Building the Kantorovich potential of four electrons on 10 sites of a square lattice

A finite lattice model has four electrons, at most one per site. The sites are A (1,0), B (0,1), C (1,1), D (1,2), E (2,2), F (3,2), G (2,3), H (3,3), J (3,4), K (4,4):

    A
  B C
    D E F
      G H
        J K

The softened Coulomb pair energy 240/(r + 2) is rounded to w = 80, 70, 60, 57, 50, 46, 43, 38, 37, 34 at squared distances r² = 1, 2, 4, 5, 8, 10, 13, 18, 20, 25. The mean occupations are ρ = A 0.9, B 0.7, C 0.9, D 0.4, E 0.4, F 0.2, G 0.2, H 0.1, J 0.1, K 0.1. A plan is a mixture of configurations (lists of occupied sites) with these means, and V is the least mean repulsion of any plan. No quantum state with these occupations has less.

The pair energies are
   B  C  D  E  F  G  H  J  K
A 70 80 60 57 50 46 43 37 34
B    80 70 57 46 50 43 38 34
C       80 70 57 57 50 43 38
D          80 60 70 57 50 43
E             80 80 70 57 50
F                70 80 60 57
G                   80 70 57
H                      80 70
J                         80

Given any potential u on the sites, call a configuration's repulsion minus its sum of u its net energy. If c is the lowest of the 210 net energies, averaging gives V ≥ c + Σ u_i ρ_i. Start from the Fermi–Amaldi potential, 3/4 of Σ_{j≠i} w_ij ρ_j, rounded: u = A 149, B 162, C 168, D 186, E 177, F 164, G 167, H 159, J 138, K 123. The lowest is BDFJ, with c = 324 − 162 − 186 − 164 − 138 = −326, so V ≥ −326 + 652.1 = 326.1.

If every lowest configuration has at most k electrons in a set S, but ρ(S) > k, raising u on S by δ gains δ(ρ(S) − k), until a fuller configuration ties. Each step scans many sets for an S with a large gain. It lists the configurations that are lowest, then one that ties with them soonest and its present net energy.
1. S = ABC has ρ = 2.5 but gets 1 from BDFJ. ABDH has 2 there, at 343 − 149 − 162 − 186 − 159 = −313, so δ = 13. Now u = (162, 175, 181, 186, 177, 164, 167, 159, 138, 123), c = −339, V ≥ 345.6.
2. S = AC has ρ = 1.8 but gets at most 1 from ABDH, BDFJ. ACGK has 2 there, at 312 − 162 − 181 − 167 − 123 = −321, so δ = 18. Now u = (180, 175, 199, 186, 177, 164, 167, 159, 138, 123), c = −357, V ≥ 360.
3. S = ABCDE has ρ = 3.3 but gets at most 3 from ABDH, ACGK. ABDE has 4 there, at 394 − 180 − 175 − 186 − 177 = −324, so δ = 33. Now u = (213, 208, 232, 219, 210, 164, 167, 159, 138, 123), c = −456, V ≥ 369.9.
4. S = BCFG has ρ = 2 but gets 1 from ABDE, ABDH. ABCE has 2 there, at 414 − 213 − 208 − 232 − 210 = −449, so δ = 7. Now u = (213, 215, 239, 219, 210, 171, 174, 159, 138, 123), c = −463, V ≥ 376.9.
5. S = CFGJK has ρ = 1.5 but gets at most 1 from ABCE, ABDE, ABDH. ACDJ has 2 there, at 350 − 213 − 239 − 219 − 138 = −459, so δ = 4. Now u = (213, 215, 243, 219, 210, 175, 178, 159, 142, 127), c = −467, V ≥ 378.9.
6. S = CFH has ρ = 1.2 but gets 1 from ABCE, ACDJ, ACDK. ABCH has 2 there, at 366 − 213 − 215 − 243 − 159 = −464, so δ = 3. Now u = (213, 215, 246, 219, 210, 178, 178, 162, 142, 127), c = −470, V ≥ 379.5.
7. S = FG has ρ = 0.4 but gets none from ABCE, ABCH, ACDH, ACDJ, ACDK. ABCF has 1 there, at 383 − 213 − 215 − 246 − 178 = −469, so δ = 1. Now u = (213, 215, 246, 219, 210, 179, 179, 162, 142, 127), c = −470, V ≥ 379.9.
8. S = EFGHJK has ρ = 1.1 but gets 1 from ABCE, ABCF, ABCG, ABCH, ABDF, ACDF, ACDH, ACDJ, ACDK. BCEK has 2 there, at 329 − 215 − 246 − 210 − 127 = −469, so δ = 1. Now u = (213, 215, 246, 219, 211, 180, 180, 163, 143, 128), c = −471, V ≥ 380.

The lowest configurations can now be mixed into ρ, and such a plan attains the bound:
probability | configuration | repulsion | sum of u
0.3 | ABCE | 70 + 80 + 57 + 80 + 57 + 70 = 414 | 885
0.2 | ABCG | 70 + 80 + 46 + 80 + 50 + 57 = 383 | 854
0.1 | ABDF | 70 + 60 + 50 + 70 + 46 + 60 = 356 | 827
0.1 | ACDF | 80 + 60 + 50 + 80 + 57 + 60 = 387 | 858
0.1 | ACDH | 80 + 60 + 43 + 80 + 50 + 57 = 370 | 841
0.1 | ACDJ | 80 + 60 + 37 + 80 + 43 + 50 = 350 | 821
0.1 | BCEK | 80 + 57 + 34 + 70 + 38 + 50 = 329 | 800
Hence V = 0.3·414 + 0.2·383 + 0.1·356 + 0.1·387 + 0.1·370 + 0.1·350 + 0.1·329 = 380, which is 54.58 below the mean field, Σ_{i<j} w_ij ρ_i ρ_j = 434.58. Relative to that 54.58, the gap was 98.8% initially, 37% after step 2, 5.7% after step 4, 0.92% after step 6 and 0.18% after step 7.

A state with this density exceeds V by its mean net energy above c. The next configurations are BCEJ (1 above), ABCJ (2 above), ACEJ (2 above), ACEK (2 above), ABDH (4 above) and BCDF (4 above). So any state with this density, quantum or classical, whose repulsion is at most 380.1 has at least 90% of its probability on the ten lowest ones.